Weighted clusters for the spin-1/2 Heisenberg model in a field on the ruby lattice with centred triangles, J = (1, 1, 1), h = 0.6

Spins 1/2 sit on the infinite ruby lattice with centred triangles. Its 2D cell has eight sites (A1 to A6, B1, B2), and A6(0,1) is A6 shifted by (0,1) cells. Each cell's 18 bonds form three symmetry classes:
class 1, J₁ = 1: A1–A2, A1–A5, A2–A5, A3–A4, A3–A6, A4–A6 (making triangles)
class 2, J₂ = 1: A1–A3, A1–A6(0,1), A2–A3(1,0), A2–A4(0,1), A4–A5, A5–A6(1,0) (making hexagons)
class 3, J₃ = 1: A1–B2, A2–B2, A3–B1, A4–B1, A5–B2, A6–B1 (spokes, making three-arm stars)
H = Σ J Sᵢ·Sⱼ − h Σ Sᶻᵢ counts each bond once, with h = 0.6 and ħ = 1. Bound the ground-state energy per site, e.

Bounds are rounded outwards (lower ones down, upper ones up), and the levels in the term-by-term sum down. Gaps and percentages come from the printed numbers.

Let c₁, c₂, c₃ be the means of ⟨S·S⟩ over each class and m(A), m(B) those of ⟨Sᶻ⟩ over each letter's sites. Then e = 0.75 c₁ + 0.75 c₂ + 0.75 c₃ − 0.45 m(A) − 0.15 m(B). Let each bond take the field 0.12 |J| from an A site and 0.2 |J| from a B site. One bond splits by its total Sᶻ, with levels −0.75, 0.25, 0.13, 0.37 in classes 1 and 2; −0.25 ± √0.2516, 0.09, 0.41 in class 3. Term by term, e ≥ −(3/2) × 0.75 − (3/4) × 0.7516 = −1.6887.

Any state bounds e from above. These repeat a unit along the given cell vectors, perhaps with commuting or disjoint gates on top, so that interval arithmetic can evaluate them on the infinite lattice.
optimized unit | repeated by | e ≤
24 unentangled spins | (1,1) (1,−2) | −0.3567
24 spins with 54 commuting gates exp(−iθSᶻSᶻ), one a bond, in local axes | (1,1) (1,−2) | −0.4902
one 16-site cluster | (1,0) (1,−2) | −0.4794
one 16-site cluster joined by three 4-site gates | (1,0) (1,−2) | −0.5150

For Anderson's cluster bound, spread one cell's total couplings, 6 for c₁, 6 for c₂, 6 for c₃, −3.6 for m(A) and −1.2 for m(B), over the matching terms in a cluster, to make an operator W. Averaged over its symmetry copies, ⟨W⟩ = 8e in the ground state, so e ≥ λ/8 for its lowest eigenvalue λ. The weights can be tuned, and other terms added with weights that cancel over equivalent places, since neither changes that average. These are five of 38 clusters tried with tuned weights, each the best trade-off of bound and simplicity in its size range, except IV, picked as a weaker contrast:
I, A1 with three of its five neighbours and three further sites: A1, B2, A2, A5, A3(1,0), A6(1,0), B1(1,0)
II, B1 with its three neighbours and five further sites: B1, A3, A4, A6, A1(0,−1), A2(0,−1), B2(0,−1), A5, A5(−1,0)
III, a square with its eight neighbours: A1, A3, A4, A5, B1, B2, A2, A6, A2(−1,0), A2(0,−1), A6(1,0), A6(0,1)
IV, a class-1 triangle with six of its seven neighbours and three further sites: A1, A2, A5, A3, A4, A3(1,0), A4(0,1), A6(1,0), A6(0,1), B1, B1(1,0), B1(0,1)
V, a triangle with its five neighbours and six further sites: A1, A5, B2, A2, A3, A4, B1, A6, A6(1,0), A6(0,1), A3(1,0), A4(0,1), A2(−1,0), A2(0,−1)

The table has certified lower bounds on e, with the number of free weights in brackets. The gap is from a row's best bound to the best trial state's energy, relative to that energy's magnitude, 0.5150.
cluster | sites | bonds by class | equal weights | tuned weights | added pair terms | added three-site terms | gap | seconds
I | 7 | 4+2+5 | −0.7701 | −0.7293 (7) | −0.7263 (17) | −0.7218 (44) | 40% | 0.6
II | 9 | 4+4+5 | −0.6579 | −0.5940 (9) | −0.5913 (27) | −0.5835 (84) | 13% | 2
III | 12 | 6+6+6 | −0.6333 | −0.5774 (5) | −0.5723 (17) | −0.5701 (52) | 11% | 5
IV | 12 | 6+6+6 | −0.6754 | −0.6734 (2) | −0.6733 (4) | −0.6666 (8) | 29% | 1
V | 14 | 8+8+6 | −0.6536 | −0.5737 (17) | −0.5681 (79) | not run | 10% | 32
On V, tuned weights close 58% of the gap from −0.6536 and added pair terms 4.0%. The 9 sites of II beat the 12 of IV by 0.0831.

Number the sites of III from 1 to 12. Each row's terms share its weight evenly.
for | terms | equal weight | mean in a ground state of that W | tuned weight
c₁ | 1–4, 2–3 | 2 | −0.054 | 2.68
c₁ | 1–7, 2–8, 3–8, 4–7 | 4 | −0.194 | 3.32
c₂ | 1–2, 3–4 | 2 | −0.195 | 3.14
c₂ | 1–12, 2–9, 3–10, 4–11 | 4 | −0.572 | 2.86
c₃ | 1–6, 2–5, 3–5, 4–6 | 4 | −0.143 | 4.73
c₃ | 5–8, 6–7 | 2 | −0.208 | 1.27
m(A) | 1, 2, 3, 4 | −1.44 | −0.074 | −3.05
m(A) | 7, 8 | −0.72 | 0.050 | −0.68
m(A) | 9, 10, 11, 12 | −1.44 | 0.134 | 0.13
m(B) | 5, 6 | −1.2 | 0.330 | −1.2
Equal weights let c₂ be −0.572 on 1–12 but −0.195 on the equivalent 1–2. Tuning gives these two terms the weights 0.72 and 1.6, and both means become −0.421 in a mixture of the tuned W's lowest states. For total Sᶻ = −2, −1, 0, 1, 2, W's lowest levels are −4.2109, −4.4822, −4.6198, −4.6187, −4.5218, and no other sector goes below the least of them. With these rounded weights, interval Cholesky factorization proves W ≥ −4.6198, so e ≥ −0.5775. The table's −0.5774 comes from a separate certificate, with the weights tuned to seven decimals.

That optimum still tells apart operators that the lattice makes equivalent. Added terms equalize the set below, the best of up to four tried, using one of the twelve further free weights.
added terms | mean beforehand | weight
SˣSˣ + SʸSʸ on 1–5, 2–6, 3–6, 4–5 | 0.042 | −0.93
SˣSˣ + SʸSʸ on 5–9, 5–10, 6–11, 6–12 | 0.091 | 0.93
The ten earlier weights are now 2.67, 3.33, 3.05, 2.95, 4.78, 1.22, −2.87, −0.62, −0.11, −1.2. With this rounding, W ≥ −4.5955, so e ≥ −0.5745, a gain of 0.003. The table's −0.5723 comes from a separate certificate, with all 17 free weights tuned to seven decimals.

The best lower bound is the table's entry for V with added pair terms, whose certificate isn't printed. So −0.5681 ≤ e ≤ −0.5150, which is 0.1583 to 0.2114 below the unentangled state's −0.3567. Diagonalizing 16 sites with periods (1,0) (1,−2) gives an uncertified −0.5312.
uncertified mean | optimum of cluster V | best trial state | difference × coefficient in e
c₁ | −0.1342 | −0.1328 | 0.0011
c₂ | −0.4127 | −0.3401 | 0.0545
c₃ | −0.1315 | −0.1495 | −0.0135
m(A) | 0.0185 | 0.0261 | −0.0034
m(B) | 0.3397 | 0.2436 | 0.0144
The last column adds up to 0.0531, which is cluster V's gap.

Retuning cluster III, without added terms, at other values of h gives these bounds, beside some of its uncertified means:
h | e ≥ | m(A) | m(B)
0 | −0.5556 | 0.00 | 0.00
0.2 | −0.5562 | 0.003 | 0.04
0.4 | −0.5624 | 0.02 | 0.15
0.8 | −0.6000 | 0.02 | 0.39
1 | −0.6235 | 0.03 | 0.41
1.4 | −0.6795 | 0.07 | 0.44
Used as a trial state at another h, the original ground state has energy e + (−0.75 m(A) − 0.25 m(B))(h − 0.6), which can't be below that row's bound. Since e ≤ −0.5150, h = 1.4 gives 0.75 m(A) + 0.25 m(B) ≤ (−0.6795 + 0.5150)/(−0.8) ≤ 0.206 and h = 0 gives 0.75 m(A) + 0.25 m(B) ≥ (−0.5556 + 0.5150)/0.6 ≥ −0.068.